The four lowest ⁵Pᵉ levels of Ar¹⁴⁺, by Lehmann's method

Ar¹⁴⁺ has four electrons around a clamped point nucleus of charge Z = 18. In the continuum, H = Σᵢ(pᵢ²/2 − 18/rᵢ) + Σᵢ<ⱼ 1/rᵢⱼ hartree. The sector ⁵Pᵉ has spin 2, L = 1 and even parity, with multiplets at E₁ ≤ E₂ ≤ …. Enclose E₁, E₂, E₃ and E₄.

Bounds and ranges are rounded outwards (lower ends down, upper ends up), with c and η rounded up. Gaps and the last table's ranges come from the printed numbers.

For a large nuclear charge Z, first-order perturbation theory gives:
order as Z → ∞ | configuration | energy | at Z = 18
1 | 1s2s2p² | −(7/8)Z² + 1.0691Z | −264.26
2 | 98.2% 1s2s2p3p, 1.3% 1s2p²3s and 0.5% 1s2p²3d | −(29/36)Z² + 0.8332Z | −246.00
3 | 97.9% 1s2p²3s, 1.1% 1s2s2p3p and 1.0% 1s2p²3d | −(29/36)Z² + 0.8765Z | −245.22
4 | 98.4% 1s2p²3d, 0.9% 1s2p²3s and 0.7% 1s2s2p3p | −(29/36)Z² + 0.9370Z | −244.13
5 | 99.4% 1s2s2p4p, 0.4% 1s2p²4s and 0.2% 1s2p²4d | −(25/32)Z² + 0.7147Z | −240.26

Lehmann's method needs a proved count of the ⁵Pᵉ levels below some ρ. Bazley's inequality 1/r₁₂ ≥ P(P r₁₂ P)⁻¹P gives solvable Hamiltonians below H, where P projects on pairs from a set of hydrogenic and compact Slater-type orbitals. All omitted orbitals of each l are lowered to the first of them (marked ≥) and feel no repulsion, so the lowest state that uses one is infinitely degenerate, and caps every bound.
orbitals | states | cap (core + omitted orbitals) | E₁ ≥ | E₂ ≥ | E₃ ≥ | E₄ ≥ | E₅ ≥
no repulsion | – | – | −283.5 | −261 | −261 | −261 | −253.125
1s–4s, 2p–4p, 3d–4d | 234 | ⁴P° + ≥5p at −240.786 | −266.548 | −247.885 | −247.166 | −246.278 | −241.906
1s–5s, 2p–5p, 3d–4d + 2 compact | 937 | ⁴Pᵉ + ≥5d at −239.121 | −265.558 | −247.040 | −246.345 | −245.629 | −241.137
1s–5s, 2p–5p, 3d–4d + 9 compact | 6322 | ⁴Pᵉ + ≥5d at −238.779 | −265.016 | −246.640 | −245.878 | −245.056 | −240.788
1s–5s, 2p–5p, 3d–4d + 25 compact | 81238 | ⁴Pᵉ + ≥5d at −238.736 | −264.955 | −246.580 | −245.815 | −244.920 | −240.724

From above, 550 Gaussians exp(−Σ aᵢⱼ rᵢ·rⱼ) times one component of u × v, with u and v linear in the rᵢ, projected on ⁵Pᵉ, give E₁ ≤ −264.9259, E₂ ≤ −246.559, E₃ ≤ −245.790 and E₄ ≤ −244.880. E₁ and E₂ are at least 18 apart; E₂ and E₃ are at least 0.74 apart; E₃ and E₄ are at least 0.87 apart; E₄ and E₅ are at least 4.1 apart. So exactly four levels lie below ρ = −240.724.

If (H − x)(H − ρ)/(H + c) is negative on a j-dimensional trial space, with H + c > 0, at least j levels lie between x and ρ. For normalized Ritz vectors ψᵢ with values Uᵢ, the inverse is needed only on Rᵢ = (H − Uᵢ)ψᵢ, and only from above (Goerisch). Split H into kinetic and potential energy, T + V. In this sector H ≥ −264.955, so a dilation gives 0.77T + V ≥ −264.955/0.77. Hence H + c ≥ 0.23(T + 40) for c = 354 ≥ 0.23 × 40 + 264.955/0.77. Heat kernels then give a matrix η ≥ ⟨Rᵢ,(T + 40)⁻¹Rⱼ⟩. As (ρ + c)/0.23 ≤ 493, level i loses about 493ηᵢᵢ/(ρ − Uᵢ) while that is well below the spacings. Otherwise a higher vector's loss can drag down the levels beneath it. The proved bounds solve the whole 4×4 problem, in ball arithmetic.
30 Gaussians (5.3 s): U = −264.603, −246.023, −245.199, −240.236. The last isn't below ρ, so this count gives no lower bound.
90 Gaussians (21 s): U = −264.905, −246.519, −245.753, −240.668. The last isn't below ρ, so this count gives no lower bound.
250 Gaussians (160 s):
  U₁ = −264.920, ‖R₁‖² = 2430, η₁₁ = 0.00528, proved E₁ ≥ −265.029
  U₂ = −246.550, ‖R₂‖² = 2330, η₂₂ = 0.00946, proved E₂ ≥ −248.32
  U₃ = −245.781, ‖R₃‖² = 2320, η₃₃ = 0.00778, proved E₃ ≥ −247.33
  U₄ = −244.851, ‖R₄‖² = 2890, η₄₄ = 0.0297, proved E₄ ≥ −246.52
550 Gaussians (850 s):
  U₁ = −264.9259, ‖R₁‖² = 724, loss ≈ 493 × 7.33×10⁻⁴/24.2 = 0.015, proved E₁ ≥ −264.9409
  U₂ = −246.559, ‖R₂‖² = 858, loss ≈ 493 × 0.00140/5.84 = 0.12, proved E₂ ≥ −246.678
  U₃ = −245.790, ‖R₃‖² = 747, loss ≈ 493 × 0.00132/5.07 = 0.13, proved E₃ ≥ −245.926
  U₄ = −244.880, ‖R₄‖² = 1450, loss ≈ 493 × 0.00582/4.16 = 0.69, proved E₄ ≥ −245.558

Lower bounds with 550 Gaussians, and gaps relative to binding energies of about 31.5, 13.2, 12.4 and 11.5:
method | E₁ | E₂ | E₃ | E₄
comparison Hamiltonian | −264.955 (0.092%) | −246.580 (0.16%) | −245.815 (0.20%) | −244.920 (0.35%)
Lehmann without the weight 1/(H + c) | −596 (1100%) | −394 (1100%) | −393 (1200%) | −294.2 (429%)
one vector, ρ = the next comparison level | −264.9445 (0.059%) | −247.425 (6.6%) | −246.503 (5.8%) | −245.566 (6.0%)
one vector, ρ = the bound just proved for the level above | no bound | no bound | −248.47 (22%) | −245.566 (6.0%)
all four vectors together | −264.9409 (0.048%) | −246.678 (0.90%) | −245.926 (1.1%) | −245.558 (5.9%)
For E₁, moving ρ from −246.580 to −240.724 by including the higher vectors narrows the gap by a factor of 1.2.

A core with L = 0 and even parity can't couple with a free electron to Pᵉ. The ⁵Pᵉ continuum starts at the lowest ⁴P° level of Ar¹⁵⁺, which a separate calculation puts in [−233.408, −233.407]. The best enclosures follow, with each binding energy also written as 112.5/ν². The last two columns are the trial states', and uncertified.
i | Eᵢ | Eᵢ − E₁ | binding | ν | ⟨Σrᵢ⟩ | repulsion
1 | [−264.9409, −264.9259] | 0 | [31.517, 31.534] | [1.88880, 1.88932] | 1.04 | 17.90
2 | [−246.580, −246.559] | [18.345, 18.382] | [13.151, 13.173] | [2.9223, 2.9249] | 1.52 | 13.87
3 | [−245.815, −245.790] | [19.110, 19.151] | [12.382, 12.408] | [3.0111, 3.0143] | 1.51 | 14.63
4 | [−244.920, −244.880] | [20.005, 20.061] | [11.472, 11.513] | [3.1259, 3.1316] | 1.37 | 15.35